Be³⁺ in a spherical cavity with a harmonic potential and a Robin wall: local-energy bounds

In atomic units, H = −½∇² − 4/r + 0.125r² acts in the 3D continuum region r < 1.5, with ∂ψ/∂r = −2ψ at r = 1.5. Bound E, the second level with ℓ = 2, from both sides. Levels are counted within that sector.

Bounds are rounded outwards (lower ones down, upper ones up). Gaps come from the printed numbers.

Put r = 1.5x and write the radial function as r² f(x). On 0 < x < 1,
  Hf = [−64x f″ − 384f′ − (768 − 81x³)f]/(288x).
The boundary condition is f′(1) = −5f(1). Any such f with one simple node and a bounded local energy e = Hf/f is the second eigenfunction of H − e, with eigenvalue 0, so E lies between the extremes of e. The node is put at x = 5/7. For e to stay finite, f needs f′(0) = −2f(0) (the cusp) and f″(5/7) = −(42/5)f′(5/7).

The simplest choice is f = 3125 − 6250x − 1620x² + 9058x³ − 4361x⁴ = (5 − 7x)(625 − 375x − 849x² + 623x³). Then e = (416768 − 261120x − 142613x² − 10125x³ − 22923x⁴ + 16821x⁵)/(60000 − 36000x − 81504x² + 59808x³), which is least at x = 1 and greatest near x = 0.83, so −133/96 ≤ E ≤ 11.3.

Degree 5 allows:
  f = (5 − 7x)(625 − 375x − 1356x² + 1637x³ − 507x⁴) = 3125 − 6250x − 4155x² + 17677x³ − 13994x⁴ + 3549x⁵,
  f′ = −6250 − 8310x + 53031x² − 55976x³ + 17745x⁴,
  f″ = −8310 + 106062x − 167928x² + 70980x³,
  288x·Hf = 8522880x − 23960832x² + 18919365x³ − 1115658x⁴ − 3062187x⁵ + 1431837x⁶ − 1133514x⁷ + 287469x⁸,
  e = (568192 − 801920x + 138603x² + 119667x³ − 36612x⁴ + 44199x⁵ − 13689x⁶)/(60000 − 36000x − 130176x² + 157152x³ − 48672x⁴).
Expand both polynomials in x^j(1 − x)^(6 − j):
j | numerator | denominator | ratio
0 | 568192 | 60000 | 9.47
1 | 2607232 | 324000 | 8.05
2 | 4651883 | 589824 | 7.89
3 | 4018719 | 476448 | 8.43
4 | 1657687 | 181728 | 9.12
5 | 283940 | 33408 | 8.50
6 | 18440 | 2304 | 8.00
The denominators are positive, so f has no other zero and e is a weighted mean of the ratios. Rows 2 and 0, rounded outwards, prove 7.88 ≤ E ≤ 9.47.

Degree 7 does better:
  f = (5 − 7x)(1625 − 975x − 2859x² + 1580x³ + 2770x⁴ − 2791x⁵ + 714x⁶) = 8125 − 16250x − 7470x² + 27913x³ + 2790x⁴ − 33345x⁵ + 23107x⁶ − 4998x⁷,
  f′ = −16250 − 14940x + 83739x² + 11160x³ − 166725x⁴ + 138642x⁵ − 34986x⁶,
  f″ = −14940 + 167478x + 33480x² − 666900x³ + 693210x⁴ − 209916x⁵,
  288x·Hf = 19173120x − 37137408x² − 27207219x³ + 103245030x⁴ − 72600078x⁵ + 11384025x⁶ + 4064454x⁷ − 2700945x⁸ + 1871667x⁹ − 404838x¹⁰,
  e = (1278208 − 686336x − 2774685x² + 2998443x³ − 642185x⁴ − 140124x⁵ + 74790x⁶ − 75357x⁷ + 19278x⁸)/(156000 − 93600x − 274464x² + 151680x³ + 265920x⁴ − 267936x⁵ + 68544x⁶).
Expand both polynomials in x^j(1 − x)^(8 − j):
j | numerator | denominator | ratio
0 | 1278208 | 156000 | 8.194
1 | 9539328 | 1154400 | 8.263
2 | 28210787 | 3438336 | 8.205
3 | 43516925 | 5275296 | 8.249
4 | 38182555 | 4551360 | 8.389
5 | 19339754 | 2283264 | 8.470
6 | 5542231 | 662496 | 8.366
7 | 850528 | 101376 | 8.390
8 | 52032 | 6144 | 8.469
Rows 0 and 5, rounded outwards, prove 8.193 ≤ E ≤ 8.471.

The next level in the sector is Δ ≈ 12.3 higher. Polynomials that share a numerical solution's node, near x = 0.7129, are fitted to flatten e about its energy. Checked exactly, they give:
degree | lower | upper | gap/Δ | seconds
6 | 8.17 | 8.64 | 0.038 | 0.01
8 | 8.331 | 8.348 | 0.0014 | 0.03
10 | 8.33869 | 8.33904 | 2.8e-5 | 0.02
12 | 8.3388564 | 8.3388613 | 4.0e-7 | 0.04

At E ≈ 8.339 the eigenfunction's series begins 1 − 2x − 0.966x² + 3.61x³ − 0.161x⁴ − 2.72x⁵, and f/8125 begins 1 − 2x − 0.919x² + 3.44x³ + 0.343x⁴ − 4.10x⁵. The printed f of degree 7 has ⟨r⟩ ≈ 0.9170, against 0.9176 for the eigenfunction (both uncertified). Its bounds are 0.023 Δ apart, while its mean energy is only 2.2e-6 Δ below E (from unrounded values). With the node held at 5/7, the fit of degree 12 gives only 8.28 ≤ E ≤ 8.45, a gap of 0.014 Δ.

Local-energy bounds on the lowest level at four values of ℓ:
ℓ | lower | upper
0 | −7.982 | −7.981
1 | −1.673 | −1.672
2 | 0.935 | 0.936
3 | 3.611 | 3.612
So E lies above the lowest levels of ℓ = 0, 1, 2 and 3.